Replacing the long-range repulsion in an 11-dot piece of the triangular lattice by a short-range lower bound

The dots, with one orbital each, lie on a triangular grid:

   1
 2   3   4   5   6   7
   8   9  10      11

The 17 nearest-neighbour bonds are 1–2–…–7, 8–9–10, 1–3, 2–8, 3–8, 3–9, 4–9, 4–10, 5–10, 6–11 and 7–11. The Hamiltonian is H = −t Σ hᵢⱼ + U Σ nᵢ↑nᵢ↓ + Σ Vᵢⱼnᵢnⱼ, where hᵢⱼ = Σσ (c†ᵢσ cⱼσ + h.c.) hops along a bond. Here t = 1 and U = 20, so energies are in units of t. The last sum has each pair of dots once. At r spacings apart, Vᵢⱼ is 8/r rounded to 0.01.

E₀ is the lowest energy of this finite extended Hubbard model with four electrons. How much of the repulsion can a short-range model keep, while staying below it as an operator?

Bounds are rounded outwards (lower ones down, upper ones up), and the uniform repulsion W is rounded down. Errors come from the printed numbers.

Up to one-body terms the repulsion is ½Σᵢⱼ Vᵢⱼnᵢnⱼ, with Vᵢᵢ = U. Some of its rows are:
dot 1: 20.00, 8.00, 8.00, 4.62, 3.02, 2.22, 1.75, 4.62, 4.00, 3.02, 1.84
dot 2: 8.00, 20.00, 8.00, 4.00, 2.67, 2.00, 1.60, 8.00, 4.62, 3.02, 1.75
dot 3: 8.00, 8.00, 20.00, 8.00, 4.00, 2.67, 2.00, 8.00, 8.00, 4.62, 2.22
dot 4: 4.62, 4.00, 8.00, 20.00, 8.00, 4.00, 2.67, 4.62, 8.00, 8.00, 3.02
dot 5: 3.02, 2.67, 4.00, 8.00, 20.00, 8.00, 4.00, 3.02, 4.62, 8.00, 4.62
dot 6: 2.22, 2.00, 2.67, 4.00, 8.00, 20.00, 8.00, 2.22, 3.02, 4.62, 8.00

Put xᵢ = nᵢ − ρᵢ, with ρ = (0.69, 0.33, 0.19, 0.15, 0.45, 0.16, 0.64, 0.57, 0.21, 0.32, 0.29) rounded from the density of H's numerical ground state and adjusted so that Σxᵢ = 0; all eigenvalues below are on such neutral vectors. If V − W is positive semidefinite on them, dropping ½x·(V − W)x can only lower the energy. This is Onsager's argument, and it leaves the repulsion W and a one-body potential. The simpler model's ground state, tried in the full H, also gives an upper bound. A uniform on-site W can be as large as V's least eigenvalue, 9.037, whose charge pattern is (0.11, −0.13, −0.20, 0.42, −0.52, 0.37, −0.12, 0.32, −0.40, 0.24, −0.09). With W = 9.03, the dropped term's mean in H's numerical ground state is spread over V's eigenvectors as follows.

eigenvalue v | ⟨x²⟩ along it | ½(v − 9.03)⟨x²⟩
9.037 | 0.3335 | 0.001
9.522 | 0.2210 | 0.054
10.130 | 0.3722 | 0.205
11.330 | 0.2272 | 0.261
11.892 | 0.3785 | 0.542
12.905 | 0.2348 | 0.455
14.129 | 0.2034 | 0.519
17.128 | 0.1439 | 0.583
23.578 | 0.0643 | 0.468
33.739 | 0.0301 | 0.372

A small semidefinite program then chooses, for each of three ranges, a W that is positive semidefinite on neutral vectors and makes that mean nearly least, and V − W ⪰ 0 is checked exactly after rounding. The longest-ranged W is not shown. The table has each entry where some W isn't 0.

dot or pair | V | W on-site | W up to one bond
1 | 20.00 | 11.14 | 15.59
2 | 20.00 | 9.88 | 15.71
3 | 20.00 | 8.85 | 14.12
4 | 20.00 | 8.94 | 12.79
5 | 20.00 | 8.52 | 12.33
6 | 20.00 | 8.60 | 16.06
7 | 20.00 | 11.84 | 17.27
8 | 20.00 | 9.13 | 13.30
9 | 20.00 | 7.68 | 13.53
10 | 20.00 | 10.81 | 12.41
11 | 20.00 | 11.70 | 16.33
1–2 | 8.00 | 0 | 3.95
1–3 | 8.00 | 0 | 3.32
2–3 | 8.00 | 0 | 3.18
2–8 | 8.00 | 0 | 2.78
3–4 | 8.00 | 0 | 2.49
3–8 | 8.00 | 0 | 2.02
3–9 | 8.00 | 0 | 2.19
4–5 | 8.00 | 0 | 1.79
4–9 | 8.00 | 0 | 2.72
4–10 | 8.00 | 0 | 1.73
5–6 | 8.00 | 0 | 2.72
5–10 | 8.00 | 0 | 0.92
6–7 | 8.00 | 0 | 4.96
6–11 | 8.00 | 0 | 4.40
7–11 | 8.00 | 0 | 4.99
8–9 | 8.00 | 0 | 1.88
9–10 | 8.00 | 0 | 2.47

Each interacting model's energy is certified by Cholesky factorization in every spin sector, in about 0.8 s. The best determinant found, which breaks spin symmetry with |n↑ − n↓| up to 0.84, gives 13.611, which is 0.494 above the last row's upper bound. Errors are measured from that bound, as shares of this correlation energy.

W | largest eigenvalue of V − W | dropped term's mean in H's state | Σ⟨nᵢ↑nᵢ↓⟩ in the simpler model | E₀ ≥ | E₀ ≤ | lower bound's error
none (Hartree) | 33.74 | 13.432 | 0.69 | −10.215 | 27.480 | 4723%
uniform on-site | 24.71 | 3.460 | 0.08 | 7.068 | 16.752 | 1224%
on-site | 23.77 | 2.540 | 0.06 | 8.379 | 16.306 | 959%
up to one bond | 10.34 | 0.618 | 0.02 | 12.382 | 13.301 | 149%
up to two bonds | 1.68 | 0.206 | 0.02 | 12.906 | 13.123 | 43%
all of V | 0.00 | 0.000 | 0.02 | 13.116 | 13.117 | –

A lower bound loses the dropped mean plus whatever the simpler model gains by relaxing: in the row “on-site”, 2.540 + 2.198 = 4.738. Cutting V off in the fluctuations x, while keeping the one-body potential, isn't safe. Taking U alone or U and the bonds' Vᵢⱼ as W leaves least eigenvalues of −10.96 and −12.41 in V − W, and gives energies of about 19.709 and 12.276, the first of which is above E₀.